Hydrogen in a hard sphere with a field gradient and a magnetic field

In atomic units and without spin, H = ½(p + A)² − 1/r − 0.09(2z² − x² − y²), with A = 0.1(−y, x, 0), in the continuum ball r < 4, with ψ = 0 at its wall. Enclose E, the lowest level with L_z = −2 and odd parity in z. Levels are counted within that sector.

Bounds are rounded outwards (lower ones and floors down, upper ones up). Gaps come from the printed numbers.

Split off U = −0.09(2z² − x² − y²) + 0.005(x² + y²), which is at least −2.88 in the ball. The rest, including 0.1L_z, separates, and local energies bound its first levels:
level | orbital | at least | with U = −2.88
1 | 4f | 0.9430 | −1.9370
2 | 6h | 2.1869 | −0.6931
3 | 5f | 2.7223 | −0.1577
4 | 8k | 3.7163 | 0.8363
5 | 7h | 4.6380 | 1.7580
6 | 6f | 5.1332 | 2.2532

Try f = r³(4 − r)Y(3, −2), where Y(ℓ, m) are normalized spherical harmonics with Condon–Shortley signs.
  (2z² − x² − y²)Y(3, −2) = r²[(2√11/11)Y(5, −2)], and ⟨r²⟩ = 120/13.
  (x² + y²)Y(3, −2) = r²[(2/3)Y(3, −2) − (2√11/33)Y(5, −2)], and ⟨r²⟩ = 120/13.
With ⟨½p²⟩ = 55/32 and ⟨1/r⟩ = 11/32, E ≤ 55/32 − 0.34375 − 0.2 + 2/65 ≤ 1.2058, and the variance is 1.846. Temple's bound E ≥ ⟨H⟩ − variance/(ρ − ⟨H⟩) needs a floor ρ under level 2 but above ⟨H⟩, and −0.6931 is too low.

To raise it, replace U by sU − 2.88(1 − s), so that every level rises with s. A floor ρ for one level then stays valid at larger s. There, each negative root of (H − ρ)v = μ(H − ρ)²v in a basis gives a floor ρ + 1/μ for one of the levels below (Lehmann). With 56 polynomials, and each s chosen beforehand from their Ritz values:
s | floor used | new floors, from level 1 | seconds, given the matrices
0.15 | 2.2532 for level 6 | −1.5049, −0.2973, 0.2782, 1.2188, 2.1610 | 0.003
0.5 | 2.1610 for level 5 | −0.5278, 0.6046, 1.2969, 2.1003 | 0.003
0.75 | 2.1003 for level 4 | 0.1392, 1.2365, 2.0204 | 0.003
1 | 2.0204 for level 3 | 0.7769, 1.8633 | 0.003
With ρ = 1.8633 as the floor for level 2, the single function f gives E ≥ 1.20577 − 1.846/0.6575 ≥ −1.7. Four orthogonal functions, each normalized, do better:
function | row of H | row of H² | coefficient
r³(4 − r)Y(3, −2) | 1.2058, 0.7898, −0.5326, 0 | 3.2999, 7.8044, −2.2439, −1.3905 | 50
r³(4 − r)(r − 3)Y(3, −2) | 0.7898, 3.6183, −0.2772, −0.4198 | 7.8044, 29.7555, −2.9568, −5.6131 | −13
r⁵(4 − r)Y(5, −2) | −0.5326, −0.2772, 2.5025, 1.5301 | −2.2439, −2.9568, 13.7026, 29.6904 | 11
r⁵(4 − r)(r − 13/4)Y(5, −2) | 0, −0.4198, 1.5301, 6.4217 | −1.3905, −5.6131, 29.6904, 102.1836 | −3
That mixture has ⟨H⟩ ≈ 2319.5387/2799 ≈ 0.8287, ⟨H²⟩ ≈ 2107.4931/2799 ≈ 0.7529 and variance 0.0662, so 0.764 ≤ E ≤ 0.829.

Lehmann's lower bound is Temple's for the best mixture. Here it and Ritz's upper bound use polynomials in r, x, y and z that vanish at the wall, and Δ ≈ 1.09 is the distance to level 2.
degree | functions | Lehmann from 1.8633 | Ritz | gap/Δ | seconds, given the matrices
4 | 1 | −1.7 | 1.3 | 2.8 | 0.004
5 | 2 | 0.72 | 0.98 | 0.24 | 0.004
6 | 4 | 0.757 | 0.854 | 0.089 | 0.004
7 | 6 | 0.774 | 0.798 | 0.022 | 0.004
8 | 9 | 0.7765 | 0.7847 | 0.0075 | 0.007
10 | 16 | 0.77691 | 0.77727 | 3.3e-4 | 0.008
12 | 25 | 0.7769296 | 0.7769381 | 7.8e-6 | 0.01
14 | 36 | 0.77693093 | 0.77693153 | 5.5e-7 | 0.004
The first floor, −0.6931, is below E itself.

The best function has ⟨2z² − x² − y²⟩ ≈ 4.56 (f has 0) and ⟨x² + y²⟩ ≈ 3.86 (f has 6.15), and its largest weights are 0.83555 on Y(3, −2), 0.15575 on Y(5, −2), 0.00849 on Y(7, −2), 2.0e-4 on Y(9, −2) and 2.5e-6 on Y(11, −2) (uncertified).

Scaling the applied fields:
factor | steps in s | level 2's floor before | after | lower | upper
0.1 | 1 | 2.0789 | 2.3413 | 1.121764 | 1.121765
0.3 | 1 | 1.4629 | 2.2436 | 1.070689 | 1.070690
0.7 | 3 | 0.2309 | 2.0301 | 0.927696 | 0.927699
1 | 4 | −0.6931 | 1.8633 | 0.776930 | 0.776932
1.3 | 4 | −1.6171 | 1.6964 | 0.583401 | 0.583402